13 repelling beads joined by 18 springs

Classical beads a to m move in a plane. Each of the springs ab, al, bc, bd, bm, cd, de, ef, fg, fh, fm, gh, hi, ij, jk, jl, jm, kl has the energy r²/2, and each of the 78 pairs of beads adds −ln r, r being their distance. Springs can cross. Enclose the lowest energy E₀.

Bounds are rounded outwards (lower ones down, upper ones up), the best c down, and energies in other dimensions up. Gaps come from the printed bounds.

For any w > 0, −ln r ≥ m(w) − wr²/2 with m = (1 + ln w)/2, and equality at w = 1/r². Giving each pair a weight w leaves Σ m(w) plus a quadratic form in the positions, with the matrix Ω = L − L(w), where L is the springs' graph Laplacian and L(w) that of the weights. So Ω ⪰ 0 proves E₀ ≥ Σ m(w).

Equal weights. The degrees are 2, 4, 2, 3, 2, 4, 2, 3, 2, 4, 2, 3, 3, and det(λ − L) = λ(λ − 2)(λ − 4)(λ² − 8λ + 13)(λ⁴ − 11λ³ + 39λ² − 49λ + 17)². Its lowest nonzero root, 0.5571, must cover the eigenvalue 13w of L(w), so w = 0.04285 (rounded down) and E₀ ≥ −83.86.

Paths. There are 18, 27, 21, 12 pairs at graph distances D = 1, 2, 3, 4. Try w = c/D². By Cauchy–Schwarz a pair's r² is at most D times the sum of r² along a shortest path, so it loads each spring there by c/D, shared equally among such paths. The loads, divided by c, are
bm fm jm: 1 + 5/2 + 7/3 + 5/4 = 7.0833
ab ef ij: 1 + 4/2 + (9/2)/3 + 3/4 = 5.25
al de hi: 1 + 3/2 + (7/2)/3 + 2/4 = 4.1667
bd fh jl: 1 + 3/2 + 3/3 + 2/4 = 4
bc fg jk: 1 + 2/2 + (5/2)/3 + 3/4 = 3.5833
cd gh kl: 1 + 1/2 + (1/2)/3 + 1/4 = 1.9167
Loads up to 1 keep Ω ⪰ 0, so c ≈ 0.1412. The unrounded c gives m ≈ −0.4789, −1.1720, −1.5775, −1.8652 and E₀ ≥ −95.78. Testing Ω directly allows c = 0.259, for −72.11.

Free weights. E is convex in the Gram matrix of the beads, so its minimum in 12 dimensions is easy to find, and its unrounded distances give the best w, here rounded down.
pairs | D | r | w | m
ab ef ij | 1 | 2.451 | 0.166 | −0.3979
al de hi | 1 | 2.201 | 0.206 | −0.2899
bc fg jk | 1 | 1.816 | 0.303 | −0.0970
bd fh jl | 1 | 1.877 | 0.283 | −0.1312
bm fm jm | 1 | 2.551 | 0.153 | −0.4387
cd gh kl | 1 | 1.349 | 0.549 | 0.2002
ac eg ik | 2 | 3.979 | 0.0631 | −0.8815
ad eh il | 2 | 4.328 | 0.0533 | −0.9659
aj be fi | 2 | 3.326 | 0.0904 | −0.7018
ak ce gi | 2 | 3.546 | 0.0795 | −0.7660
am em im | 2 | 3.152 | 0.1 | −0.6513
bf bj fj | 2 | 4.418 | 0.0512 | −0.9860
bl df hj | 2 | 4.233 | 0.0558 | −0.9430
cm gm km | 2 | 4.169 | 0.0575 | −0.9280
dm hm lm | 2 | 3.467 | 0.0832 | −0.7433
ae ai ei | 3 | 5.459 | 0.0335 | −1.1981
af bi ej | 3 | 5.679 | 0.031 | −1.2369
bg cj fk | 3 | 6.229 | 0.0257 | −1.3306
bh dj fl | 3 | 5.843 | 0.0292 | −1.2668
bk cf gj | 3 | 5.436 | 0.0338 | −1.1936
cl dg hk | 3 | 5.974 | 0.028 | −1.2878
dh dl hl | 3 | 6.005 | 0.0277 | −1.2932
ag ci ek | 4 | 7.316 | 0.0186 | −1.4923
ah di el | 4 | 6.502 | 0.0236 | −1.3733
cg ck gk | 4 | 7.220 | 0.0191 | −1.4790
ch dk gl | 4 | 7.119 | 0.0197 | −1.4636
Ω has the diagonal 1.102, 2.727, 0.784, 1.614, 1.102, 2.727, 0.784, 1.614, 1.102, 2.727, 0.784, 1.614, 1.819, and exact elimination finds only the positive pivots 1.10, 2.10, 0.579, 0.632, 0.447, 1.56, 0.566, 0.562, 0.322, 0.631, 0.04, 0.006. So E₀ ≥ −70.010. Weights of 14 digits (<0.01 s) give −69.936349, and with the best of 150 descents in 2D,
−69.936349 ≤ E₀ ≤ −69.936348.

Relative to the spring energy, which the virial theorem fixes at 39, the gap is 36% with equal weights, 66% with paths, 5.6% with the best c and under 0.0001% with free weights. The relaxed optimum spans 2 dimensions (numerically), with Σx² = 68.8, 68.8 along its principal axes. In 1D the best found is −48.354.